Proving Temple's hypothesis for ¹A₁′, ³E′ and ¹E′ in C₃¹⁶⁺ (equilateral triangle, R = 0.5 bohr)

Two electrons move in the continuum around fixed nuclei: C(1), C(2) and C(3) form an equilateral triangle of side R, where R = 0.5. In atomic units Ĥ = h₁ + h₂ + 1/r₁₂, with h = −∇²/2 − 6/r_C(1) − 6/r_C(2) − 6/r_C(3). Energies omit the nuclear repulsion, 3·36/0.5 = 216. The point group is D3h, with C(1) at (0.29, 0, 0), C(2) at (−0.14, 0.25, 0) and C(3) at (−0.14, −0.25, 0). In each of the sectors ¹A₁′ (totally symmetric), ³E′ (transforming like x) and ¹E′, the levels are E₀ ≤ E₁ ≤ …, with each multiplet counted once. How much repulsion must a bound on E₁ keep for Temple's inequality to bound E₀?

Bounds are rounded outwards (lower ones and ρ down, upper ones up). Gaps and widths come from the printed numbers, and the gaps are rounded up.

For a normalized ψ of K symmetrized correlated Gaussians, λ = ⟨Ĥ⟩ is an upper bound and r = (Ĥ − λ)ψ is the residual. If λ < ρ ≤ E₁, then (Ĥ − E₀)(Ĥ − ρ) ≥ 0, which gives Temple's E₀ ≥ λ − ‖r‖²/(ρ − λ). Even with half its kinetic energy, h is certified to stay above −66. So with T the electrons' kinetic energy and any s > 0, Ĥ + c ≥ (T + s)/2 for c = 132 + s/2. Dividing the product by Ĥ + c discounts the residual's short wavelengths, and gives the weighted bound E₀ ≥ λ − μ(ρ + c)/(ρ − λ) for a certified μ ≥ 2⟨r|(T + s)⁻¹|r⟩. Both norms are rounded up far enough to cover the rounding of λ.

The states of h below −14.7 are counted by the eigenvalues above 1 of its Birman–Schwinger kernel. Expanding that in 1518 Sturmians, with a bound on the rest, shows that eigenvalue number 13 is at most 0.933, so there are only 12: 3×a₁′ + 3×e′ + a₂″ + e″. Gaussian orbitals |i⟩ approximate those, and a₂″ + 2×a₁′ + 2×e′ + e″ more, marked °, allow for correlation. Bounds on their residuals prove h ≥ Σ eᵢ|i⟩⟨i| − 14.7(1 − P), where P projects on all 21. These are the main ones used below, with their radius about the centre of charge and their e:

orbital | √⟨r²⟩ | e
1a₁′ | 0.319 | −47.676
1e′ | 0.390 | −36.981
2a₁′ | 0.695 | −20.321
2e′ | 0.62 | −19.332
3e′ | 0.87 | −15.581
4e′° | 0.65 | −7.960
5a₁′° | 0.59 | −6.670
5e′° | 0.73 | −4.658

Without repulsion a configuration has its bare energy, the sum of its e. A state with an electron outside P is only known to lie above −47.676 − 14.7 = −62.376, a ceiling on every bound from these orbitals. Bazley's projection restores part of the repulsion: by Cauchy–Schwarz, 1/r₁₂ is at least the operator that is (Q r₁₂ Q)⁻¹ on a set Q of configurations and 0 elsewhere, so that replacement lowers every level. A bound is set either by an eigenvalue of the matrix inside Q or by something left outside. Q starts from the lowest two configurations. Each later step adds the lowest one outside if that holds the bound down, and otherwise the one that gains most at that step. The first few give a certificate: with their bare energies D on a diagonal and a rounded matrix M ≥ Q r₁₂ Q, completing squares in D + M⁻¹ − x leaves as many negative ones as there are eigenvalues below x. That is done with the exact M⁻¹ and shown rounded, without terms under 0.0005, and rounding M and x can leave it a little below the table's row for the same configurations. The conclusions use each table's last row, and not these short certificates. Each table also shows how far below λ the two bounds on E₀ fall with that ρ, rounded up.

¹A₁′ has 5·6/2 (a₁′⊗a₁′) + 5·6/2 (e′⊗e′) + 2·3/2 (a₂″⊗a₂″) + 2·3/2 (e″⊗e″) = 36 configurations. With K = 128 (53 s), λ = −92.3271939, ‖r‖² = 6.59, s = 20, c = 142 and μ = 1.43×10⁻⁵.

added to Q | its bare energy | ρ set by | ρ | ρ − λ | Temple gap | weighted gap
nothing |  | (1e′)² | −73.97 | 18.3571939 | 0.359 | 0.0000530
(1a₁′)² | −47.676 − 47.676 = −95.352 | (1e′)² | −73.97 | 18.3571939 | 0.359 | 0.0000530
(1e′)² | −36.981 − 36.981 = −73.962 | Q's matrix | −71.49 | 20.8371939 | 0.317 | 0.0000484
1e′ 2e′ | −36.981 − 19.332 = −56.313 | Q's matrix | −71.43 | 20.8971939 | 0.316 | 0.0000483
1e′ 3e′ | −36.981 − 15.581 = −52.562 | Q's matrix | −71.38 | 20.9471939 | 0.315 | 0.0000483
1e′ 5e′° | −36.981 − 4.658 = −41.639 | Q's matrix | −71.31 | 21.0171939 | 0.314 | 0.0000481
1e′ 4e′° | −36.981 − 7.960 = −44.941 | Q's matrix | −71.27 | 21.0571939 | 0.313 | 0.0000481
all 36 |  | Q's matrix | −70.98 | 21.3471939 | 0.309 | 0.0000476

Dropping the repulsion already gives ρ > λ. For the first three, with x = −71.431:

rows of M | rows of M⁻¹, to four decimals | diagonal of D + M⁻¹ − x
0.416  −0.120  0.016 | 2.6083  0.7132  0.0330 | −21.3127
−0.120  0.443  −0.090 | 0.7132  2.5147  0.3156 | −0.0163
0.016  −0.090  0.681 | 0.0330  0.3156  1.5094 | 16.6274

The quadratic form is about −21.313(v₁ − 0.033v₂ − 0.002v₃)² + 16.627(v₃ + 0.019v₂)² + 0.0015v₂². Outside Q nothing is below 1a₁′ 2a₁′ at −67.997, so E₁ ≥ −71.431, against the table's −71.43.

³E′ has 5·5 (a₁′⊗e′) + 5·4/2 (e′⊗e′) + 2·2 (a₂″⊗e″) + 2·1/2 (e″⊗e″) = 40 configurations. With K = 128 (49 s), λ = −82.622319, ‖r‖² = 10.2, s = 20, c = 142 and μ = 5.70×10⁻⁵.

added to Q | its bare energy | ρ set by | ρ | ρ − λ | Temple gap | weighted gap
nothing |  | 1a₁′ 2e′ | −67.01 | 15.612319 | 0.654 | 0.000274
1a₁′ 1e′ | −47.676 − 36.981 = −84.657 | 1a₁′ 2e′ | −67.01 | 15.612319 | 0.654 | 0.000274
1a₁′ 2e′ | −47.676 − 19.332 = −67.008 | Q's matrix | −65.47 | 17.152319 | 0.595 | 0.000255
1a₁′ 4e′° | −47.676 − 7.960 = −55.636 | Q's matrix | −65.38 | 17.242319 | 0.592 | 0.000254
1e′ 2e′ | −36.981 − 19.332 = −56.313 | Q's matrix | −65.37 | 17.252319 | 0.592 | 0.000254
2a₁′ 2e′ | −20.321 − 19.332 = −39.653 | Q's matrix | −65.36 | 17.262319 | 0.591 | 0.000254
1e′ 5a₁′° | −36.981 − 6.670 = −43.651 | Q's matrix | −65.35 | 17.272319 | 0.591 | 0.000253
all 40 |  | Q's matrix | −65.32 | 17.302319 | 0.590 | 0.000253

Dropping the repulsion already gives ρ > λ. For the first three, with x = −65.382:

rows of M | rows of M⁻¹, to four decimals | diagonal of D + M⁻¹ − x
0.550  −0.024  −0.008 | 1.8222  0.0776  0.0416 | −17.4528
−0.024  0.651  −0.163 | 0.0776  1.6416  0.4101 | 0.0156
−0.008  −0.163  0.654 | 0.0416  0.4101  1.6318 | 11.3778

The quadratic form is about −17.453(v₁ − 0.004v₂ − 0.002v₃)² + 11.378(v₃ + 0.036v₂)² + 0.0012v₂². Outside Q nothing is below 1a₁′ 3e′ at −63.257, so E₁ ≥ −65.382, against the table's −65.38.

¹E′ has 5·5 (a₁′⊗e′) + 5·6/2 (e′⊗e′) + 2·2 (a₂″⊗e″) + 2·3/2 (e″⊗e″) = 47 configurations. With K = 128 (44 s), λ = −81.250867, ‖r‖² = 11.3, s = 20, c = 142 and μ = 0.000101.

added to Q | its bare energy | ρ set by | ρ | ρ − λ | Temple gap | weighted gap
nothing |  | (1e′)² | −73.97 | 7.280867 | 1.56 | 0.000944
1a₁′ 1e′ | −47.676 − 36.981 = −84.657 | (1e′)² | −73.97 | 7.280867 | 1.56 | 0.000944
(1e′)² | −36.981 − 36.981 = −73.962 | Q's matrix | −71.85 | 9.400867 | 1.21 | 0.000754
1a₁′ 2e′ | −47.676 − 19.332 = −67.008 | Q's matrix | −71.81 | 9.440867 | 1.20 | 0.000751
1e′ 3e′ | −36.981 − 15.581 = −52.562 | Q's matrix | −71.76 | 9.490867 | 1.20 | 0.000748
1e′ 5e′° | −36.981 − 4.658 = −41.639 | Q's matrix | −71.70 | 9.550867 | 1.19 | 0.000744
1a₁′ 4e′° | −47.676 − 7.960 = −55.636 | Q's matrix | −71.66 | 9.590867 | 1.18 | 0.000741
all 47 |  | Q's matrix | −71.51 | 9.740867 | 1.17 | 0.000731

Dropping the repulsion already gives ρ > λ. For the first three, with x = −71.808:

rows of M | rows of M⁻¹, to four decimals | diagonal of D + M⁻¹ − x
0.380  −0.098  −0.007 | 2.7773  0.5573  0.1093 | −10.0717
−0.098  0.506  −0.090 | 0.5573  2.1391  0.3083 | −0.0149
−0.007  −0.090  0.637 | 0.1093  0.3083  1.6146 | 6.4146

The quadratic form is about −10.072(v₁ − 0.055v₂ − 0.011v₃)² + 6.416(v₃ + 0.049v₂)² + 0.0005v₂². Outside Q nothing is below 1a₁′ 3e′ at −63.257, so E₁ ≥ −71.808.

Below, E₀ is enclosed by λ and the smallest gap. Separate Ritz calculations bound E₁ from above. The width of E₀'s enclosure is given relative to the ionization energy (the ion's ground energy, from a separate trial function, less this level's upper bound: −47.675 + 92.327 = 44.652 for ¹A₁′, −47.675 + 82.622 = 34.947 for ³E′, −47.675 + 81.250 = 33.575 for ¹E′).

sector | leading configurations of E₀ → E₁ (uncertified) | E₀ | width | E₁ | E₁ − E₀
¹A₁′ | (1a₁′)² (over 99%) → (1e′)² (99%) | [−92.3272415, −92.3271939] | 0.00011% | [−70.98, −70.604] | [21.347, 21.724]
³E′ | 1a₁′ 1e′ (over 99%) → 1a₁′ 2e′ (over 99%) | [−82.622572, −82.622319] | 0.00072% | [−65.32, −65.219] | [17.302, 17.404]
¹E′ | 1a₁′ 1e′ (99%) → (1e′)² (98%) | [−81.251598, −81.250867] | 0.0022% | [−71.51, −71.282] | [9.740, 9.970]

The second Ritz value of ψ's Gaussians, −63.892 in ³E′ and −71.205 in ¹E′, is above E₁ and would be a false ρ. The lowest triplet is ³E′, as the same methods give ³A₂′ ≥ −72.039, ³A₂″ ≥ −70.814, ³A₁′ ≥ −66.431 and at least −62.531 in every other sector.